Rotational levels of ¹¹⁵In⁸⁰Se up to J = 80

For the ²Σ⁺ state of ¹¹⁵In⁸⁰Se, with electron spin ignored, let ρ = r/(2.431 Å) > 0 be the scaled bond length and z = 1 − 1/ρ. At rotational quantum number J, in cm⁻¹,

H_J = 0.06052(−d²/dρ² + J(J + 1)/ρ²) + V, V = 233600z² − 442000z³ − 96000z⁴ − 146000z⁵ + 23000000z⁶.

The constant B = 0.06052 belongs to the reduced mass 47.134 u. V was fitted to B3LYP/def2-TZVPP energies from 2.24 to 2.73 Å (rms error 0.6 cm⁻¹ about its unrounded minimum) and made to keep a single well outside that range; the rounded numbers define H_J.

Bound the lowest eigenvalue E(J) for J ≤ 80, and the rotational constant B₀ = 0.06052⟨1/ρ²⟩ of the J = 0 state. All claims are about this model, not about experiment.

Bounds, including the coefficients of linear ones, the range of B₀'s percentage change and any figure marked "at least", are rounded outwards (lower ones down, upper ones up). Gaps and percentages come from the printed numbers.

By Sturm's theorem V ≥ 174650(z − 0.00028)² − 0.06 for all z < 1. The right side is Kratzer's potential, 174650/ρ² − 349202.2/ρ + 174552.1. Its 1/ρ² term joins the centrifugal one, leaving a Coulomb problem at any J. With g = 174650/0.06052 = 2885822.87 and n = ½ + √(g + (J + ½)²),

E(J) ≥ 174650·0.99972²·(1 − g/n²) − 0.06.

At J = 0, n = 1699.271061 and E ≥ 102.6; at J = 80, n = 1701.177253 and E ≥ 493.3. The curve 174000z², also under V and with its own g = 2875082.62, gives a lower bound β on the next level when n is raised by 1.

Trial functions ρ^p exp(−bρ) have rational moments. For J = 0 take p = 1962.4 and b = 1960, so that (3924.8 − k)⟨zᵏ⁺¹⟩ = (4.8 − 2k)⟨zᵏ⟩ + k⟨zᵏ⁻¹⟩ and ⟨z⟩ = 0.00122, ⟨z²⟩ = 0.00025573, ⟨z³⟩ = 6.76×10⁻⁷, ⟨z⁴⟩ = 1.95×10⁻⁷, ⟨z⁵⟩ = 5.30×10⁻¹⁰ and ⟨z⁶⟩ = 2.49×10⁻¹⁰. The kinetic energy is 0.06052·1960²/3923.8 = 59.252 and ⟨V⟩ = 59.738 − 0.299 − 0.019 − 8×10⁻⁵ + 0.006. The sum ε, rounded up below, is an upper bound, and with the variance σ² Temple's lower bound is ε − σ²/(β − ε).

J | Kratzer's bound | p | b | ε | σ² | β | Temple's bound
0 | 102.6 | 1962.4 | 1960 | 118.68 | 19.4 | 307.4 | 118.57
20 | 128.0 | 1962.6 | 1960 | 144.04 | 19.4 | 332.8 | 143.93
40 | 201.7 | 1959.26 | 1956 | 217.67 | 19.5 | 406.3 | 217.56
60 | 323.5 | 1957.3 | 1953 | 339.49 | 19.5 | 528 | 339.37
80 | 493.3 | 1955.7 | 1950 | 509.32 | 19.4 | 697.7 | 509.21

At J = 80 the gap between the bounds, relative to the rotational energy 390.6, is 4.1% with Kratzer's curve (200 ms) and 0.028% with Temple's (70 ms, given β). Mixing in the powers ρ^(p−2) to ρ^(p+2) gives [509.291028, 509.291097], or 1.8×10⁻⁵% (3 ms, given β, p and b), and with ρ^(p−4) to ρ^(p+4) the gap is 2.6×10⁻⁷% (7 ms). Those nine functions give 118.651072 ≤ E(0) ≤ 118.651073, 144.010441 ≤ E(20) ≤ 144.010442, 217.641876 ≤ E(40) ≤ 217.641877, 339.453112 ≤ E(60) ≤ 339.453113 and 509.291086 ≤ E(80) ≤ 509.291087.

H_J is linear in λ = J(J + 1), so E is a minimum of linear functions and concave in λ. It lies above the chord from λ = 0 to 6480, and below the line given by the J = 0 trial function, whose ⟨1/ρ²⟩ is 3920²/(3924.8·3923.8). For all 81 values of J at once,

118.651 + 0.0602839λ ≤ E(J) ≤ 118.68 + 0.0603875λ.

At J = 40 (λ = 1640) this reads 217.516596 ≤ E ≤ 217.7155. The chord loses 0.13 there, against 16 for Kratzer's curve.

B₀ is the slope at λ = 0, so it lies between the slopes of the chords on either side. The operator is just as well defined for the unphysical λ = ±¼. Thirteen functions give E ≥ 118.63597587835 at λ = −¼, E ≤ 118.65107239392 at 0 and E ≥ 118.66616890750 at ¼, so 0.0603860543 ≤ B₀ ≤ 0.0603860623. Zero-point motion thus changes the rotational constant of ¹¹⁵In⁸⁰Se by −0.2214% to −0.2213%. Dunham's first-order estimate, with ω = 2√(0.06052·233600) and a₁ = −442000/233600 − 2, is B + 3B²(1 + a₁)/ω = 0.060386365, too high by at least 3.0×10⁻⁷.

Concavity also makes the rigid rotor E(0) + B₀λ an upper bound. Its certified excess, beside the usual centrifugal estimate (0.06052²/233600)λ², is:

J | excess | estimate
20 | [0.0027728, 0.0027782] | 0.00276582
40 | [0.042324, 0.042340] | 0.042171
60 | [0.210917, 0.210950] | 0.210033
80 | [0.661616, 0.661671] | 0.65838

At J = 80 the estimate is too low by at least 0.0032.

Gaps and ratios use the printed bounds unless stated. Intermediate decimals and uncertified values are each rounded from full precision.